Order of two Bloch levels at A in a hexagonal lattice with space group P6̄m2

A particle in the infinite continuum has H = −∇² + V, with

V = 0.4 C₁ + 0.6 C₂ + 0.5 C₃
C₁ = cos x + cos y + cos(x − y)
C₂ = cos z
C₃ = [sin x − sin y − sin(x − y)] cos z

The coordinates are the phases bᵢ·r of the cell's reciprocal basis, so ∇² = ∂x² + ∂x∂y + ∂y² + 1.5∂z², with energies in units of ħ²b₁²/2m. Reciprocal vectors G = (h, j, l) have integer entries, and |G|² = h² + hj + j² + 1.5l².

At Bloch vector k = (0, 0, 1/2), sector A is even under (x, y, z) → (−x + y, y, z), and odd under (−y, −x, −z). Sector B is even under (−y, −x, z) and (−x + y, −x, −z). Bound their lowest levels, E_A and E_B, and Δ = E_B − E_A.

Bounds are rounded outwards (lower ones down, upper ones up). Percentages and bounds on Δ come from the printed numbers.

Term by term V ≥ −(0.4×3 + 0.6×1 + 0.5×3) = −3.3, and subdividing the cell proves V ≥ v = −2.5.

Sector A has symmetrized waves of kinetic energy 0.375, 1.375, 1.375, …, of which ten are needed.

function | kinetic energy t | mean square
f₁ = sin(z/2) | 0.375 | 1/2
f₂ = [sin x − sin y − sin(x − y)] sin(z/2) | 1.375 | 3/4
f₃ = [cos x + cos y + cos(x − y)] sin(z/2) | 1.375 | 3/4
f₄ = [cos(2x − y) + cos(x − 2y) + cos(x + y)] sin(z/2) | 3.375 | 3/4
f₅ = sin(3z/2) | 3.375 | 1/2
f₆ = [sin 2x − sin 2y − sin(2x − 2y)] sin(z/2) | 4.375 | 3/4
f₇ = [cos 2x + cos 2y + cos(2x − 2y)] sin(z/2) | 4.375 | 3/4
f₈ = [sin x − sin y − sin(x − y)] sin(3z/2) | 4.375 | 3/4
f₉ = [cos x + cos y + cos(x − y)] sin(3z/2) | 4.375 | 3/4
f₁₀ = [sin 2x − sin 2y − sin(2x − 2y)] sin(3z/2) | 7.375 | 3/4

C₁f₁ = f₃
C₂f₁ = −(1/2) f₁ + (1/2) f₅
C₃f₁ = −(1/2) f₂ + (1/2) f₈
Vf₁ = −0.3 f₁ − 0.25 f₂ + 0.4 f₃ + 0.3 f₅ + 0.25 f₈
C₁f₃ = (3/2) f₁ + f₃ + f₄ + (1/2) f₇
C₂f₃ = −(1/2) f₃ + (1/2) f₉
C₃f₃ = (1/2) f₂ − (1/4) f₆ − (1/2) f₈ + (1/4) f₁₀
Vf₃ = 0.6 f₁ + 0.25 f₂ + 0.1 f₃ + 0.4 f₄ − 0.125 f₆ + 0.2 f₇ − 0.25 f₈ + 0.3 f₉ + 0.125 f₁₀

So f₁ has energy θ = 0.375 − 0.3 = 0.075, and squared couplings (after normalization) w₂ = 0.25²×(3/2) = 0.09375, w₃ = 0.4²×(3/2) = 0.24, w₅ = 0.3² = 0.09 and w₈ = 0.25²×(3/2) = 0.09375. Orthogonal to f₁ and f₃, H ≥ t + v ≥ 1.375 − 2.5 = −1.125. So E = −1.26 is a lower bound if the Schur complement of H − E on f₁ and f₃ is nonnegative. Each other function lowers that by at most the product of its couplings over t + v − E, which leaves 1/2 × [[a, b], [b, c]], with
a = 1.335 − 0.09375/0.135 − 0.09/2.135 − 0.09375/3.135 ≥ 0.568
c = 4.1025 − 0.09375/0.135 − 0.24/2.135 − 0.3121875/3.135 − 0.0234375/6.135 ≥ 3.192
|b| = |0.6 + 0.09375/0.135 + 0.09375/3.135| ≤ 1.325
As a > 0 and ac ≥ b², E_A ≥ −1.26. From above, f₁ + u f₃ has energy (0.075 + 1.2 u + 2.2125 u²)/(1 + 1.5 u²), and u = −0.26 gives E_A ≤ −0.07.

Sector B starts at t = 0.375, 1.375, 1.375, …, of which ten are needed.

function | t | mean square
g₁ = cos(z/2) | 0.375 | 1/2
g₂ = [cos x + cos y + cos(x − y)] cos(z/2) | 1.375 | 3/4
g₃ = [sin x − sin y − sin(x − y)] cos(z/2) | 1.375 | 3/4
g₄ = [cos(2x − y) + cos(x − 2y) + cos(x + y)] cos(z/2) | 3.375 | 3/4
g₅ = cos(3z/2) | 3.375 | 1/2
g₆ = [cos 2x + cos 2y + cos(2x − 2y)] cos(z/2) | 4.375 | 3/4
g₇ = [sin 2x − sin 2y − sin(2x − 2y)] cos(z/2) | 4.375 | 3/4
g₈ = [cos x + cos y + cos(x − y)] cos(3z/2) | 4.375 | 3/4
g₉ = [sin x − sin y − sin(x − y)] cos(3z/2) | 4.375 | 3/4
g₁₀ = [sin 2x − sin 2y − sin(2x − 2y)] cos(3z/2) | 7.375 | 3/4

C₁g₁ = g₂
C₂g₁ = (1/2) g₁ + (1/2) g₅
C₃g₁ = (1/2) g₃ + (1/2) g₉
Vg₁ = 0.3 g₁ + 0.4 g₂ + 0.25 g₃ + 0.3 g₅ + 0.25 g₉
C₁g₂ = (3/2) g₁ + g₂ + g₄ + (1/2) g₆
C₂g₂ = (1/2) g₂ + (1/2) g₈
C₃g₂ = −(1/2) g₃ + (1/4) g₇ − (1/2) g₉ + (1/4) g₁₀
Vg₂ = 0.6 g₁ + 0.7 g₂ − 0.25 g₃ + 0.4 g₄ + 0.2 g₆ + 0.125 g₇ + 0.3 g₈ − 0.25 g₉ + 0.125 g₁₀

Here θ = 0.375 + 0.3 = 0.675, and w₂ = 0.4²×(3/2) = 0.24, w₃ = 0.25²×(3/2) = 0.09375, w₅ = 0.3² = 0.09 and w₉ = 0.25²×(3/2) = 0.09375. Keeping g₁ and g₂, with E = −1.22 below 1.375 − 2.5:
a = 1.895 − 0.09375/0.095 − 0.09/2.095 − 0.09375/3.095 ≥ 0.834
c = 4.9425 − 0.09375/0.095 − 0.24/2.095 − 0.3121875/3.095 − 0.0234375/6.095 ≥ 3.736
|b| = |0.6 + 0.09375/0.095 + 0.09375/3.095| ≤ 1.618
As a > 0 and ac ≥ b², E_B ≥ −1.22. From above, g₁ + u g₂ has energy (0.675 + 1.2 u + 3.1125 u²)/(1 + 1.5 u²), and u = −0.26 gives E_B ≤ 0.53.

So far −1.15 ≤ Δ ≤ 1.79, which leaves the order open. Now let P project on a sector's n functions of least kinetic energy, listed above or not. Ritz's upper bound ignores the rest. Schur's lower bound keeps the couplings to them, but lowers V to −2.5 among them. Aronszajn's lowers W = V + 2.5 ≥ 0 to WP(PWP)⁻¹PW, and also bounds the second level, which Temple's inequality needs.

sector | n | Ritz (upper) | Schur | Aronszajn | Temple | (upper − best lower)/splitting | time
A | 1 | 0.08 | −1.37 | −1.24 | no bound | 192% | 5 ms
A | 3 | −0.23 | −0.51 | −0.45 | −0.80 | 32% | 4 ms
A | 9 | −0.3552 | −0.3658 | −0.3648 | −0.4043 | 1.4% | 5 ms
A | 21 | −0.36243 | −0.36268 | −0.36267 | −0.36480 | 0.035% | 5 ms
A | 49 | −0.36263000 | −0.36263039 | −0.36263039 | −0.36263744 | 5.7×10⁻⁵% | 8 ms
B | 1 | 0.68 | −1.31 | −1.19 | no bound | 272% | 5 ms
B | 3 | 0.37 | 0.21 | 0.22 | −0.22 | 22% | 5 ms
B | 9 | 0.3264 | 0.3227 | 0.3228 | 0.3074 | 0.52% | 4 ms
B | 21 | 0.324021 | 0.323975 | 0.323976 | 0.323507 | 0.0066% | 5 ms
B | 49 | 0.32398374 | 0.32398367 | 0.32398367 | 0.32398237 | 1.0×10⁻⁵% | 8 ms

Hence 0.68661367 ≤ Δ ≤ 0.68661413, and A is lower. Among all the levels at this k (uncertified), E_A is band 1 and E_B is band 2.

First-order perturbation theory gives Δ = 0.6. Second order gives 0.075 − 0.33375/1 − 0.09/3 − 0.09375/4 ≈ −0.3122 for A, which is provably too high, by about 7.3% of |Δ|. For B it gives 0.675 − 0.33375/1 − 0.09/3 − 0.09375/4 ≈ 0.2878, which is provably too low, by about 5.3% of |Δ|.

Against E_A ≈ −0.36263, at n = 9 the Ritz value, −0.35523, is 0.00740 too high and the Schur bound, −0.36574, is 0.00311 too low. The omitted part of the state has mean kinetic energy 7.2 and mean potential −0.6 (uncertified), where the bound assumes −2.5. Giving every omitted function the least of their kinetic energies, 6.375, makes the Schur bound −0.36801, which multiplies its error by 1.7. Using the floor −3.3 instead makes the Schur bound −0.36794, which multiplies its error by 1.7.